Building the Kantorovich potential of four electrons on 8 sites of a face-centred cubic lattice

A finite lattice model has four electrons, at most one per site. With coordinates in units of 1/√2, the sites are A (1,2,0), B (0,3,0), C (2,2,1), D (1,3,1), E (5,0,2), F (3,2,2), G (4,2,3), H (4,3,4). The Coulomb pair energy 60/r is rounded to w = 60, 35, 30, 23, 20, 17, 17, 15, 14 at squared distances r² = 1, 3, 4, 7, 9, 12, 13, 16, 19. The mean occupations are ρ = A 0.9, B 0.7, C 0.7, D 0.6, E 0.2, F 0.4, G 0.3, H 0.2. A plan is a mixture of configurations (lists of occupied sites) with these means, and V is the least mean repulsion of any plan. No quantum state with these occupations has less.

The pair energies are
   B  C  D  E  F  G  H
A 60 60 60 17 30 20 17
B    35 60 14 23 17 15
C       60 23 60 30 23
D          17 35 23 20
E             30 35 23
F                60 35
G                   60

Given any potential u on the sites, call a configuration's repulsion minus its sum of u its net energy. If c is the lowest of the 70 net energies, averaging gives V ≥ c + Σ u_i ρ_i. Start from the Hartree potential Σ_{j≠i} w_ij ρ_j, rounded: u = A 145, B 135, C 157, D 166, E 79, F 137, G 108, H 91. The lowest is ADFH, with c = 197 − 145 − 166 − 137 − 91 = −342, so V ≥ −342 + 555.7 = 213.7.

If every lowest configuration has at most k electrons in a set S, but ρ(S) > k, raising u on S by δ gains δ(ρ(S) − k), until a fuller configuration ties. Each step scans many sets for an S with a large gain. It lists the configurations that are lowest, then one that ties with them soonest and its present net energy.
1. S = AC has ρ = 1.6 but gets 1 from ADFH. ABCG has 2 there, at 222 − 145 − 135 − 157 − 108 = −323, so δ = 19. Now u = (164, 135, 176, 166, 79, 137, 108, 91), c = −361, V ≥ 225.1.
2. S = ABD has ρ = 2.2 but gets 2 from ABCG, ACDG, ADFH. ABDF has 3 there, at 268 − 164 − 135 − 166 − 137 = −334, so δ = 27. Now u = (191, 162, 176, 193, 79, 137, 108, 91), c = −415, V ≥ 230.5.
3. S = CF has ρ = 1.1 but gets 1 from ABCG, ABDF, ACDG, ADFH. ABCF has 2 there, at 268 − 191 − 162 − 176 − 137 = −398, so δ = 17. Now u = (191, 162, 193, 193, 79, 154, 108, 91), c = −432, V ≥ 232.2.
4. S = ABCDE has ρ = 3.1 but gets at most 3 from ABCF, ABCG, ABDF, ACDG, ADFH. ACDE has 4 there, at 237 − 191 − 193 − 193 − 79 = −419, so δ = 13. Now u = (204, 175, 206, 206, 92, 154, 108, 91), c = −471, V ≥ 233.5.
5. S = H has ρ = 0.2 but gets none from ABCF, ABCG, ABDF, ACDE, ACDG. ACDH has 1 there, at 240 − 204 − 206 − 206 − 91 = −467, so δ = 4. Now u = (204, 175, 206, 206, 92, 154, 108, 95), c = −471, V ≥ 234.3.
6. S = EFGH has ρ = 1.1 but gets 1 from ABCF, ABCG, ABDF, ACDE, ACDG, ACDH. ADEF has 2 there, at 189 − 204 − 206 − 92 − 154 = −467, so δ = 4. Now u = (204, 175, 206, 206, 96, 158, 112, 99), c = −475, V ≥ 234.7.
7. S = BEH has ρ = 1.1 but gets at most 1 from ABCF, ABCG, ABDF, ACDE, ACDG, ACDH, ADEF. ABCH has 2 there, at 210 − 204 − 175 − 206 − 99 = −474, so δ = 1. Now u = (204, 176, 206, 206, 97, 158, 112, 100), c = −476, V ≥ 234.8.

The lowest configurations can now be mixed into ρ, and such a plan attains the bound:
probability | configuration | repulsion | sum of u
0.3 | ABCG | 60 + 60 + 20 + 35 + 17 + 30 = 222 | 698
0.2 | ABDF | 60 + 60 + 30 + 60 + 23 + 35 = 268 | 744
0.2 | ACDH | 60 + 60 + 17 + 60 + 23 + 20 = 240 | 716
0.1 | ABCF | 60 + 60 + 30 + 35 + 23 + 60 = 268 | 744
0.1 | ADEF | 60 + 17 + 30 + 17 + 35 + 30 = 189 | 665
0.1 | BCDE | 35 + 60 + 14 + 60 + 23 + 17 = 209 | 685
Hence V = 0.3·222 + 0.2·268 + 0.2·240 + 0.1·268 + 0.1·189 + 0.1·209 = 234.8, which is 42.68 below the mean field, Σ_{i<j} w_ij ρ_i ρ_j = 277.48. Relative to that 42.68, the gap was 49% initially, 10% after step 2, 3.0% after step 4 and 0.23% after step 6.